Bounds on the spin states of a linear σ bridge between a t₂g³ ion with an empty e_g orbital and an e_g³ ion

The cluster has seven orbitals and eight electrons, with model parameters in eV:
- ion A: orbitals xz, yz, xy and z² at ε = −2.5, with z² raised by 1.5; U = 3, J = 0.5
- ligand L: orbital z at ε = −3; U = 3
- ion B: orbitals z² and x²−y² at ε = −3.5, with z² raised by 1; U = 3, J = 0.5
Each atom has Σ εᵢnᵢ + U Σ nᵢ↑nᵢ↓, plus Kanamori's (U − 5J/2)nᵢnⱼ − 2J Sᵢ·Sⱼ + J(c†ᵢ↑c†ᵢ↓cⱼ↓cⱼ↑ + h.c.) for each pair of its orbitals. The hopping −t Σσ (c†ᵢσ cⱼσ + h.c.) has t = 1.5 for A(z²)–L(z) and B(z²)–L(z).

E(S) is this finite model's lowest energy with total spin S, measured from −9 eV, the rounded minimum without hopping. Which spin is lowest, and how much of the Hilbert space does a proof need?

Bounds are rounded outwards (lower ones down, upper ones up, after a tiny safety margin that can shift even round values). Unless stated otherwise, differences and percentages come from the printed numbers.

Write n(s) for an atom with n electrons and spin s. The atomic multiplets used below are
- A: 3(3/2) at −3; 3(1/2) at −1.5; 4(2) at 0.5; 4(1) at 2.5; 5(3/2) at 8.5; 5(1/2) at 10
- L: 0(0) at 0; 1(1/2) at −3; 2(0) at −3
- B: 2(0) at −4.118 and −1.882; 3(1/2) at −3; 4(0) at 1

Sort the states of spin S into classes by the multiplet on each atom. If a state's parts have lengths xₖ, then ⟨H⟩ ≥ Σ fₖxₖ² − 2Σ τₖₗxₖxₗ, where fₖ is class k's atomic energy and τₖₗ, for l < k, is the norm of the hopping between two classes. So this comparison matrix's lowest eigenvalue bounds E(S) from below. H also conserves the parity of the electron count in each of {A(z²), L(z), B(z²)}, A(xz), A(yz), A(xy) and B(x²−y²), so each parity sector can have its own matrix, and E(S) is at least the least of their bounds. Numerically a lowest state lies in (odd, odd, odd, odd, even) for S = 1 and 2. There the matrix has 18 classes for S = 1 and 11 classes for S = 2, of which the table lists the main ones.

class | A L B | f | τ to earlier rows, S = 1 | τ to earlier rows, S = 2 | x² at the bound, S = 2 | true weight
1 | 3(3/2) 2(0) 3(1/2) | 0 | – | – | 0.656 | 0.715
2 | 3(1/2) 2(0) 3(1/2) | 1.5 | – | no such state | – | –
3 | 4(2) 2(0) 2(0) | 2.382 | no such state | – | 0.056 | 0.031
4 | 4(2) 1(1/2) 3(1/2) | 3.5 | 1.68 to 1 | 1.68 to 1, 2.06 to 3 | 0.185 | 0.149
5 | 3(3/2) 1(1/2) 4(0) | 4 | 1.50 to 1 | 1.50 to 1 | 0.060 | 0.066
6 | 4(1) 2(0) 2(0) | 4.382 | – | no such state | – | –
7 | 4(2) 2(0) 2(0) | 4.618 | no such state | 0.487 to 4 | 0.001 | 0.0006
8 | 3(1/2) 1(1/2) 4(0) | 5.5 | 1.50 to 2 | no such state | – | –
9 | 4(1) 1(1/2) 3(1/2) | 5.5 | 1.30 to 1, 1.84 to 2, 2.06 to 6 | 1.30 to 1 | 0.026 | 0.028
10 | 5(3/2) 1(1/2) 2(0) | 10.382 | 1.50 to 6 | 1.50 to 3 | 0.001 | 0.0008
11 | 4(2) 0(0) 4(0) | 10.5 | no such state | 2.12 to 4, 1.50 to 5 | 0.011 | 0.007
12 | 4(1) 0(0) 4(0) | 12.5 | 1.50 to 5, 1.50 to 8, 2.12 to 9 | no such state | – | –
13 | 5(3/2) 0(0) 3(1/2) | 14.5 | 1.68 to 4, 1.30 to 9, 1.46 to 10 | 1.68 to 4, 1.30 to 9, 1.46 to 10 | 0.004 | 0.003
14 | 5(1/2) 0(0) 3(1/2) | 16 | 1.84 to 9 | no such state | – | –
the rest | … | … | … | … | 0.00003 | 0.00002

With their entries unrounded, the whole matrices' lowest eigenvalues are at least −1.500 and −1.600. Next, keep all states below a cut in f. Alone they give an upper bound. Keeping their coupling to the rest, whose own block is replaced by floors from its comparison matrix, gives a lower bound. For S = 2 the cuts keep 1, 13, 44, 83 and 122 of 140 states. The last row is a verified diagonalization, and the others took 2.3 s in all.

method | E(1) | E(2)
classes by charge alone | ≥ −1.938 | ≥ −1.865
classes by multiplet | ≥ −1.500 | ≥ −1.600
classes by multiplet and parity | ≥ −1.500 | ≥ −1.600
cut at 1 eV | [−1.500, 0.001] | [−1.600, 0.001]
cut at 3 eV | [−1.500, 0.001] | [−1.600, 0.001]
cut at 6 eV | [−1.500, −1.283] | [−1.596, −1.328]
cut at 10 eV | [−1.422, −1.284] | [−1.511, −1.328]
cut at 16 eV | [−1.367, −1.366] | [−1.459, −1.458]
all states | [−1.3664, −1.3663] | [−1.4587, −1.4586]

For S = 2 the multiplet bound in the sector shown misses the last row's upper end by 0.1414 eV, or 9.7% of |E(2)|, which measures the gain from hopping. Making the true state's couplings between classes all negative accounts for <0.1% of the unrounded slack; that part is interference around loops of classes. The ground state is a quintet, as the same diagonalization puts the spins not shown at or above 0.13 eV, and the triplet is 92.2 to 92.4 meV higher. Given its upper bound, the rows down to the cut at 10 eV already exclude the other spin shown.

With every hopping scaled, the bound by multiplet and parity and a numerical eigenvector give these brackets.

factor | E(1) | E(2) | width/|E(2)|
0.25 | [−0.10329, −0.10263] | [−0.1047, −0.1033] | 1.4%
0.5 | [−0.4010, −0.3910] | [−0.418, −0.400] | 4.5%
1.5 | [−3.177, −2.683] | [−3.260, −2.932] | 11%
2 | [−5.241, −4.224] | [−5.149, −4.638] | 11%